Rydberg blockade on a 19-site patch of the kagome lattice, at detuning Δ = 1

19 atoms sit on a triangular grid of spacing 1 (dots are empty):
   .   1   .   2   .
 3   4   5   6   7   .
   8   .   9   .  10
11  12  13  14  15  16
   .  17   .  18   .
 .  19   .   .   .   .
A radius of 1.3 blockades 29 pairs. No such pair may be doubly excited. In units of half the Rabi frequency, H = −Σ σˣᵢ − Δk on the allowed configurations, where k counts excited atoms and Δ = 1. Bound the lowest energy E₀.

Bounds, including those on Hψ/ψ, ⟨k⟩ and the cliques' levels, are rounded outwards (lower ones down, upper ones up). Widths come from the printed bounds.

Keeping the blockade only inside the cliques {1,4,5}, {2,6,7}, {3}, {8,11,12}, {9,13,14}, {10,15,16}, {17,19}, {18} enlarges the space, which can only lower the energy. Each clique is then a superatom whose drive grows as √size, with lowest level −(1 + √(1 + 4×3))/2 > −2.303, −(1 + √(1 + 4×2))/2 = −2 and −(1 + √(1 + 4×1))/2 > −1.619, so E₀ ≥ −5×2.303 − 2 − 2×1.619 = −16.753.

Off-diagonal elements are ≤ 0, so E₀ ≥ min Hψ/ψ for any ψ > 0 (Barta). The N(k) configurations with k excitations leave at most F(k) atoms free to be excited. Take ψ = 0.9ᵏ. Then Hψ/ψ (last column) is lowest for an excited set that leaves the most free:
k | N | such a set | its free atoms | F | −k/0.9 − k − 0.9F ≥
0 | 1 | {} | {1…19} | 19 | −17.1
1 | 19 | {19} | {1…16,18} | 17 | −17.42
2 | 142 | {1,3} | {2,6,7,9…19} | 14 | −16.83
3 | 536 | {1,3,11} | {2,6,7,9,10,13…19} | 12 | −17.14
4 | 1095 | {1,3,11,19} | {2,6,7,9,10,13,14,15,16,18} | 10 | −17.45
5 | 1213 | {1,2,3,11,19} | {9,10,13,14,15,16,18} | 7 | −16.86
6 | 696 | {1,3,11,13,18,19} | {2,6,7,10,16} | 5 | −17.17
7 | 184 | {1,3,11,13,16,18,19} | {2,6,7} | 3 | −17.48
8 | 17 | {1,2,3,9,10,11,17,18} | {} | 0 | −16.89
So this ψ gives E₀ ≥ −17.48. From above, ψ = 0.95ᵏ weights the rows by N×0.9025ᵏ ≈ 1, 17.1, 116, 394, 726, 726, 376, 89.7, 7.48. The unrounded weights give ⟨k⟩ ≥ 4.446, so E₀ ≤ −(1 + 2/0.95)⟨k⟩ ≤ −13.80.

Now let ψ be any function of k. Barta gives E₀ ≥ −17.16 if every ratio r(k) = ψ(k+1)/ψ(k) has F(k)r(k) ≤ 17.16 − k − k/r(k−1). Rounding each down:
  r(0) = 17.16/19 → 0.9031
  r(1) = (17.16 − 1 − 1/0.9031)/17 → 0.8854
  r(2) = (17.16 − 2 − 2/0.8854)/14 → 0.9215
  r(3) = (17.16 − 3 − 3/0.9215)/12 → 0.9087
  r(4) = (17.16 − 4 − 4/0.9087)/10 → 0.8758
  r(5) = (17.16 − 5 − 5/0.8758)/7 → 0.9215
  r(6) = (17.16 − 6 − 6/0.9215)/5 → 0.9297
  r(7) = (17.16 − 7 − 7/0.9297)/3 → 0.8768
and finally 17.16 − 8 − 8/0.8768 ≈ 0.036 ≥ 0. This is a tridiagonal eigenproblem with squared off-diagonals (k+1)F(k) = 19, 34, 42, 48, 50, 42, 35, 24. Rayleigh's upper bound replaces F(k) by its mean (k+1)N(k+1)/N(k), giving 19, 2²×142/19 ≈ 29.9, 3²×536/142 ≈ 34.0, 4²×1095/536 ≈ 32.7, 5²×1213/1095 ≈ 27.7, 6²×696/1213 ≈ 20.7, 7²×184/696 ≈ 13.0, 8²×17/184 ≈ 5.91.

Barta's and Rayleigh's bounds, each optimized separately, with parameters counted after symmetry and widths relative to the 6.6924 that driving provably gains below −8:
  ψ(k), from the two tridiagonal eigenvalues (8 parameters): [−17.1581, −13.8625], 49%
  a factor per excited atom (19 parameters, 0.1 s): [−15.9076, −14.6423], 19%
  × a function of k (26 parameters, 0.2 s): [−15.5073, −14.6476], 13%
  × a factor per free atom (38 parameters, 0.9 s): [−14.8939, −14.6886], 3.1%
  × pair factors at distance 2 in the blockade graph (68 parameters, 4 s): [−14.8493, −14.6893], 2.4%
  eigenvector (all 3903 configurations): [−14.6925, −14.6924]

Elsewhere ψ(k) gives [−4.23, −3.94] at Δ = −4, [−12.44, −10.14] at Δ = 0, [−23.03, −19.26] at Δ = 2 and [−161.19, −160.29] at Δ = 20. For large Δ the ends approach −8Δ − 24/Δ and −8Δ − 5.91/Δ.